The mixture A₁₀B₃ in a one-dimensional trap, with contact forces

Ten bosons A of mass 6 and three bosons B of mass 1 move in ℝ, each with p²/2m + ½mx² (ħ = ω = 1). A pair at distance r has V = 0.25δ(r) for AA, V = 0.5δ(r) for AB and V = −0.25δ(r) for BB. E is the ground-state energy.

Bounds, including those on the pairs' levels, are rounded outwards (lower ones down, upper ones up). The gap and percentages come from the printed numbers.

The total mass is 60 + 3 = 63. Post's identity makes H − 1/2 a sum of pair terms ½wp² + ½kr² + V, with k = mm′/63 and w = (m + m′)²/(63mm′). For gδ(r) the lowest level is η√(wk), where 2Γ(¾ − η/2)/Γ(¼ − η/2) = −γ and γ = g/(w³k)^¼.
pair | number | k | w | √(wk) | γ | η | level ≥
AA | 45 | 4/7 | 4/63 | 0.1905 | 2.2733 | 1.1185 | 0.2130
AB | 30 | 2/21 | 7/54 | 0.1111 | 4.166 | 1.2615 | 0.1401
BB | 3 | 1/63 | 4/63 | 0.03175 | −5.56847 | −15.4959 | −0.4920
So E ≥ 0.5 + 45 × 0.2130 + 30 × 0.1401 − 3 × 0.4920 = 12.8120.

The internal kinetic energy of A₁₀ and B₃ can be reshared, since any normalized mix of pᵢ − P/N, pⱼ − P′/N′ and two species' relative momentum is conjugate to r, with P and P′ their total momenta. A share s from N bosons of total mass M gives like pairs w = 4s/M, and n unlike pairs √w = Σ√(s(N − 1)²/Mn) + √((M + M′)²/63MM′n). A gives 0.92 (was 20/21) to AA and 0.08 (was 1/21) to AB; B gives 0.73 (was 20/21) to AB and 0.27 (was 1/21) to BB (20 ms to optimize).
pair | w, rounded down | √(wk) | γ | η | level ≥
AA | 0.92 × 1/15 ≥ 0.061333 | 0.1872 | 2.333 | 1.1253 | 0.2106
AB | [√(0.08 × 9/200) + √(0.73 × 2/45) + √(7/600)]² ≥ 0.12119 | 0.107433 | 4.38195 | 1.271492 | 0.1366
BB | 0.27 × 4/3 ≥ 0.36000 | 0.07559 | −1.5155 | −1.0575 | −0.0800
Now E ≥ 0.5 + 45 × 0.2106 + 30 × 0.1366 − 3 × 0.0800 = 13.8350.

From above take exp(−½Σar²), with a = 0.27 for AA, 0.022 for AB and 0.069 for BB. A pair has ⟨r²⟩ = (1/2)R and ⟨δ⟩ = 1/√(πR), where R is its resistance in a network of conductances a. Modes within A have stiffness 10 × 0.27 + 3 × 0.022 = 2.766 and within B have stiffness 10 × 0.022 + 3 × 0.069 = 0.427. Energies are rounded up.
pair | R | (1/4)a(1/m + 1/m′) | (1/4)kR | ⟨V⟩ | all such pairs
AA | 2/2.766 ≈ 0.7231 | 0.0225 | 0.1033 | 0.1659 | 13.1265
AB | (9/10)/2.766 + (2/3)/0.427 + 1/0.6600 ≈ 3.402 | 0.0065 | 0.0810 | 0.1530 | 7.2150
BB | 2/0.427 ≈ 4.684 | 0.0345 | 0.0186 | −0.0651 | −0.0360
With the centre of mass, E ≤ 20.8055.

So 13.8350 ≤ E ≤ 20.8055. The gap 6.9705 is 57% of the trial state's Σ|⟨V⟩| = 12.3, and resharing closed 13% of Post's. Gaussians of the unrounded widths overshoot the reshared levels by totals of 3.5913 for AA, 3.1892 for AB and 0.1581 for BB, leaving 0.0319 for the trial state's extra kinetic energy and rounding. Repulsion wins, as E is above the free 6.5.

Changing only AB gives:
V for AB | A's share to AB | Post | reshared | upper
−0.5δ(r) | 0.7 | −20.272 | −9.659 | 4.611
0.25δ(r) | 0.05 | 12.257 | 13.327 | 18.292
δ(r) | 0.11 | 13.181 | 14.194 | 24.881